The ground-state spin of Mn₁₁ as an 11-site fragment of the body-centred cubic lattice

Sites 1, 7, 8, 10, 11 are Mn³⁺ (s = 2); sites 2…6, 9 are Mn⁴⁺ (s = 3/2). H = Σ J Sᵢ·Sⱼ over 16 bonds (model values, cm⁻¹):
J = 20 on 1–5, 2–7, 2–8, 3–8, 4–7, 4–8, 6–10, 7–9
J = −20 on 2–5, 2–6, 3–6, 5–9
J = 6 on 1–7, 7–11, 8–10, 8–11
Without diagonalizing, which total spin from 0 to 19 has the least energy E(S)? M is the total Sᶻ.

Bounds, including those in the coupled state's steps, are rounded outwards (lower ones down, upper ones up). Differences and the percentage come from the printed bounds.

Lieb–Mattis fails on the loop 1–5–2–7–1, with its 3 antiferromagnetic bonds. A best collinear state turns 2…6, 9, 11 down and frustrates 1–7, 8–10, for an energy −756 + 2×48 = −660 and |M| = 3.

S(A) sums the spins on the sites A, and a ⊗ b → c gives the sizes of two spins and of their sum. In a coupled state Sᵢ acts as gᵢS(A) (projection theorem), with g = 1 at first. Joining A to B adds the energy K times the product S(A)·S(B), where K = Σ J gᵢgⱼ over the bonds between them:
  Align S(2,4) to 3: g = 1/2.
  Align S(5,9,11) to 5: g = 3/10 for s = 3/2 and 2/5 for s = 2, inner bonds −20×2.25 = −45.
  S₁ with S(5,9,11), 2 ⊗ 5 → 3: product (12 − 6 − 30)/2 = −12, K = 20×(3/10) = 6, energy −72; g scales by (6 − 12)/12 = −1/2 and 3/2.
  S(1,5,9,11) with S(2,4), 3 ⊗ 3 → 6: product (42 − 12 − 12)/2 = 9, K = −20×(9/20)×(1/2) = −4.5, energy −40.5; g scales by 1/2 and 1/2.
  S(1,2,4,5,9,11) with S₇, 6 ⊗ 2 → 4: product (20 − 42 − 6)/2 = −14, K = 6×(−1/4) + 2×20×(1/4) + 20×(9/40) + 6×(3/10) = 14.8, energy −207.2; g scales by (42 − 14)/20 = 7/5 and −2/5.
  S(1,2,4,5,7,9,11) with S₃, 4 ⊗ 3/2 → 11/2: product (35.75 − 20 − 3.75)/2 = 6, K = 0, energy 0; g scales by (20 + 6)/35.75 = 8/11 and 3/11.
  S(1…5,7,9,11) with S₈, 11/2 ⊗ 2 → 7/2: product (15.75 − 35.75 − 6)/2 = −13, K = 2×20×(14/55) + 20×(3/11) + 6×(84/275) = 4804/275, energy < −227.098; g scales by (35.75 − 13)/15.75 = 13/9 and −4/9.
  S(1…5,7,8,9,11) with S₆, 7/2 ⊗ 3/2 → 5: product (30 − 15.75 − 3.75)/2 = 5.25, K = −20×(182/495) − 20×(13/33) = −1508/99, energy −2639/33; g scales by (15.75 + 5.25)/30 = 7/10 and 3/10.
  S(1…9,11) with S₁₀, 5 ⊗ 2 → 3: product (12 − 30 − 6)/2 = −12, K = 20×(3/10) + 6×(−14/45) = 62/15, energy −49.6.
So min E ≤ −45 − 72 − 40.5 − 207.2 − 227.098 − 2639/33 − 49.6 < −721.36, with S = 3. A matrix-product state certifies E(3) ≤ −753.67. Any sector with a lower bound above that is out.

Split H − 52M into solvable pieces, whose minima add up to a lower bound. M′ is a piece's own M:
  20 S₁·S₅ − 52M′ is least at 2 ⊗ 3/2 → 5/2: 20×(−0.5) − 52×(5/2) = −140; likewise S₆·S₁₀
  −20 S₂·S₅ is least at 3/2 ⊗ 3/2 → 3: 20×(−2.25) = −45; likewise S₂·S₆
  −20 S₃·S₆ is least at 3/2 ⊗ 3/2 → 3: 20×(−2.25) = −45; likewise S₅·S₉
  7 S₇·S(2,9) − 14M′ is least at 2 ⊗ 3 → 1: 7×(−8) − 14×1 = −70; likewise S₈·S(2,3)
  7 S₇·S(4,9) − 14M′ is least at 2 ⊗ 3 → 1: 7×(−8) − 14×1 = −70; likewise S₈·S(3,4)
  6 S₇·S(1,2,4) is least at 2 ⊗ 5 → 3: 6×(−12) = −72; likewise S₈·S(2,4,10)
  3 S₇·S(2,9,11) − 12M′ is least at 2 ⊗ 5 → 3: 3×(−12) − 12×3 = −72; likewise S₈·S(2,3,11)
  3 S₇·S(4,9,11) − 12M′ is least at 2 ⊗ 5 → 3: 3×(−12) − 12×3 = −72; likewise S₈·S(3,4,11)
  4 S(2,4)·S(7,8) is least at 3 ⊗ 4 → 1: 4×(−15) = −60
Bonds in several pieces get their full J: 7 + 6 + 4 + 3 = 20 on 2–7, 4–7; 2×7 + 2×3 = 20 on 3–8; 2×3 = 6 on 7–11 (and bonds equivalent by symmetry). The pieces' fields total 52 on 1, 5, 6, 10; 2×14 + 2×12 = 52 on 2, 3, 4, 7, 8, 9; 4×12 = 48 on 11. The field missing on single spins costs at most 4×2 = 8. The sum is −2×140 − 2×45 − 2×45 − 2×70 − 2×70 − 2×72 − 2×72 − 2×72 − 60 − 8 = −1240, so at M = S, E(S) ≥ −1240 + 52S. That reaches −753.67 at S ≈ 9.35, and excludes S ≥ 10.

A moment bound minimizes ⟨H⟩ requiring only ⟨O†O⟩ ≥ 0 for spin polynomials O of a given degree (at degree 3, scalars and vectors on connected sites), and that S² acts as S(S+1) in the moments used. Optimality adds two facts about a sector's lowest state: ⟨[H, Sᵢ·Sⱼ×Sₖ]⟩ = 0, and ⟨[O, [H, O]]⟩ ≥ 0 for O = Σ c Sᵢ·Sⱼ. Certified bounds on E(S) (costs are for S = 3), with a dash where one wasn't run:
S | multiplets | degree 1 (31 moments, <0.1 s) ≥ | degree 2 (827, 0.8 s) ≥ | + optimality (827, 2 s) ≥ | + degree 3 (4261, 26 s) ≥ | trial ≤
0 | 31,781 | −929.51 | −685.39 | – | – | –
1 | 90,580 | −968.89 | −707.43 | – | – | –
2 | 136,215 | −1000.51 | −731.26 | −730.59 | −728.28 | −727.96
3 | 163,310 | −1032.75 | −755.68 | −755.24 | −753.79 | −753.67
4 | 170,489 | −1058.14 | −752.14 | −751.69 | −749.36 | −748.51
5 | 160,197 | −1052.84 | −745.77 | – | – | –
6 | 137,555 | −1044.96 | −735.31 | – | – | –
7 | 108,725 | −1033.80 | −718.36 | – | – | –
8 | 79,345 | −1018.61 | −693.80 | – | – | –
9 | 53,473 | −998.58 | −661.24 | – | – | –
The spins not listed are already excluded.

Degree 1 removes none; degree 2 removes S = 0, 1, 2 and 4 to 9. E(3) is enclosed to 0.12 cm⁻¹ (0.016% of 753.67). So the ground state has S = 3, as the collinear state suggests. The lowest level of another spin lies between −749.36 + 753.67 = 4.31 and −748.51 + 753.79 = 5.28 cm⁻¹ higher.

Uncertified mean ⟨Sᶻᵢ⟩ at M = S = 3 in the last relaxation (trial state in brackets): −1.34 (−1.34) on {1,10}, 1.15 (1.15) on {2}, 1.18 (1.19) on {3,9}, 1.13 (1.13) on {4}, 1.04 (1.04) on {5,6}, −1.43 (−1.43) on {7,8}, 1.81 (1.81) on {11}. Over all sites they add up to M, apart from rounding.